The order of the low levels of HeH₅⁵⁺ (line, R = 2 bohr)

Two electrons move in the continuum around fixed nuclei: H(1), H(2), He, H(3), H(4) and H(5) lie on a line in that order, with spacing R, where R = 2. In atomic units Ĥ = h₁ + h₂ + 1/r₁₂, with h = −∇²/2 − 1/r_H(1) − 1/r_H(2) − 2/r_He − 1/r_H(3) − 1/r_H(4) − 1/r_H(5). Energies omit the nuclear repulsion, 3·1/2 + 2·2/2 + 2·1/4 + 2·2/4 + 2·1/6 + 2/6 + 2·1/8 + 1/10 ≈ 6.017. The point group is C∞v, of whose rotations about the z axis only multiples of 45° are used to sort the states. Levels are numbered 1¹Σ⁺, 2¹Σ⁺, … in each sector. How much of their order can be proved?

Bounds are rounded outwards (lower ones down, upper ones up). Gaps come from the printed numbers.

The states of h below −1.06 are counted by the eigenvalues above 1 of its Birman–Schwinger kernel. Expanding that in 3036 Sturmians, with a bound on the rest, shows that eigenvalue number 25 is at most 0.993, so there are only 24: 10×σ + 5×π + 2×δ. Gaussian orbitals |i⟩ approximate those, and 5×σ + 2×π more allow for correlation. Bounds on their residuals prove h ≥ Σ eᵢ|i⟩⟨i| − 1.06(1 − P), where P projects on all 33. These are the main ones used below, with their radius about the centre of charge, their mean inverse distance from each kind of centre (which shows where they sit) and their e:

orbital | √⟨r²⟩ | ⟨1/r_H(1)⟩ | ⟨1/r_H(2)⟩ | ⟨1/r_He⟩ | ⟨1/r_H(3)⟩ | ⟨1/r_H(4)⟩ | ⟨1/r_H(5)⟩ | e
1σ | 1.22 | 0.25 | 0.51 | 1.98 | 0.51 | 0.25 | 0.17 | −3.679
2σ | 2.14 | 0.21 | 0.41 | 0.51 | 0.99 | 0.53 | 0.25 | −2.566
3σ | 3.11 | 0.45 | 0.98 | 0.54 | 0.38 | 0.33 | 0.18 | −2.373
4σ | 3.53 | 0.18 | 0.24 | 0.37 | 0.56 | 0.88 | 0.55 | −2.103
1π | 2.2 | 0.23 | 0.40 | 0.62 | 0.44 | 0.26 | 0.17 | −1.929
5σ | 4.4 | 0.90 | 0.52 | 0.41 | 0.24 | 0.19 | 0.18 | −1.764
6σ | 3.9 | 0.17 | 0.24 | 0.41 | 0.39 | 0.45 | 0.63 | −1.647

Without repulsion a configuration has its bare energy, the sum of its e. A state with an electron outside P is only known to lie above −3.679 − 1.06 = −4.739, a ceiling on every bound from these orbitals. Bazley's projection restores part of the repulsion: by Cauchy–Schwarz, 1/r₁₂ is at least the operator that is (Q r₁₂ Q)⁻¹ on a set Q of configurations and 0 elsewhere, so that replacement lowers every level. Here Q holds all 1089 products, and the true Ĥ in the same space gives upper bounds (120 s). Each gap is relative to the level's distance below the one-electron ion at −3.675.

level | leading configuration (uncertified) | its bare energy | lower | upper | gap
1¹Σ⁺ | (1σ)² 89% | −3.679 − 3.679 = −7.358 | −6.361 | −6.275 | 3.3%
1³Σ⁺ | 1σ 2σ 88% | −3.679 − 2.566 = −6.245 | −5.841 | −5.828 | 0.60%
2¹Σ⁺ | 1σ 2σ 78% | −3.679 − 2.566 = −6.245 | −5.805 | −5.784 | 1.0%
2³Σ⁺ | 1σ 3σ 87% | −3.679 − 2.373 = −6.052 | −5.649 | −5.632 | 0.87%
3¹Σ⁺ | 1σ 3σ 73% | −3.679 − 2.373 = −6.052 | −5.602 | −5.572 | 1.6%
3³Σ⁺ | 1σ 4σ 87% | −3.679 − 2.103 = −5.782 | −5.472 | −5.453 | 1.1%
4¹Σ⁺ | 1σ 4σ 67% | −3.679 − 2.103 = −5.782 | −5.427 | −5.389 | 2.2%
4³Σ⁺ | 1σ 5σ 85% | −3.679 − 1.764 = −5.443 | −5.127 | −5.110 | 1.2%
1³Π | 1σ 1π 90% | −3.679 − 1.929 = −5.608 | −5.126 | −5.111 | 1.0%
5¹Σ⁺ | 1σ 5σ 66% | −3.679 − 1.764 = −5.443 | −5.100 | −5.071 | 2.1%
1¹Π | 1σ 1π 79% | −3.679 − 1.929 = −5.608 | −5.087 | −5.064 | 1.7%
5³Σ⁺ | 1σ 6σ 71% | −3.679 − 1.647 = −5.326 | −5.044 | −5.016 | 2.1%

The same calculation puts every other level at −5.010 or above, so exactly 5·1 + 1·2 + 5·3 + 1·6 = 28 states lie lower, counting each level's spin and spatial degeneracy. The proved order is 1¹Σ⁺ < 1³Σ⁺ < 2¹Σ⁺ < 2³Σ⁺ < 3¹Σ⁺ < 3³Σ⁺ < 4¹Σ⁺ < {4³Σ⁺, 1³Π} < {5¹Σ⁺, 1¹Π} < 5³Σ⁺, with overlapping enclosures in braces. Repulsion puts 4³Σ⁺ below 1¹Π, although 1σ 5σ starts 0.165 above 1σ 1π.

Separate Temple–Lehmann bounds with correlated Gaussians narrow 1¹Σ⁺ to [−6.284429, −6.284260], 1³Σ⁺ to [−5.83068, −5.82890], 2¹Σ⁺ to [−5.7892, −5.7862], 3¹Σ⁺ to [−5.5819, −5.5764], 4¹Σ⁺ to [−5.406, −5.394] and 1³Π to [−5.11537, −5.11359].

Where one configuration makes up at least half of both a triplet and a singlet of the same symmetry, the best of these enclosures test Hund's rule. The means are those of the pure configuration in each spin:

configuration | levels | ⟨r₁₂⟩ | ⟨1/r₁₂⟩ | singlet − triplet | lower level
1σ 2σ | 1³Σ⁺, 2¹Σ⁺ | 2.57, 2.39 | 0.456, 0.540 | [0.03970, 0.04448] | triplet
1σ 3σ | 2³Σ⁺, 3¹Σ⁺ | 2.69, 2.61 | 0.433, 0.525 | [0.0501, 0.0726] | triplet
1σ 4σ | 3³Σ⁺, 4¹Σ⁺ | 3.98, 3.94 | 0.315, 0.366 | [0.047, 0.078] | triplet
1σ 5σ | 4³Σ⁺, 5¹Σ⁺ | 3.65, 3.61 | 0.341, 0.398 | [0.010, 0.056] | triplet
1σ 1π | 1³Π, 1¹Π | 2.20, 2.01 | 0.539, 0.647 | [0.02659, 0.05137] | triplet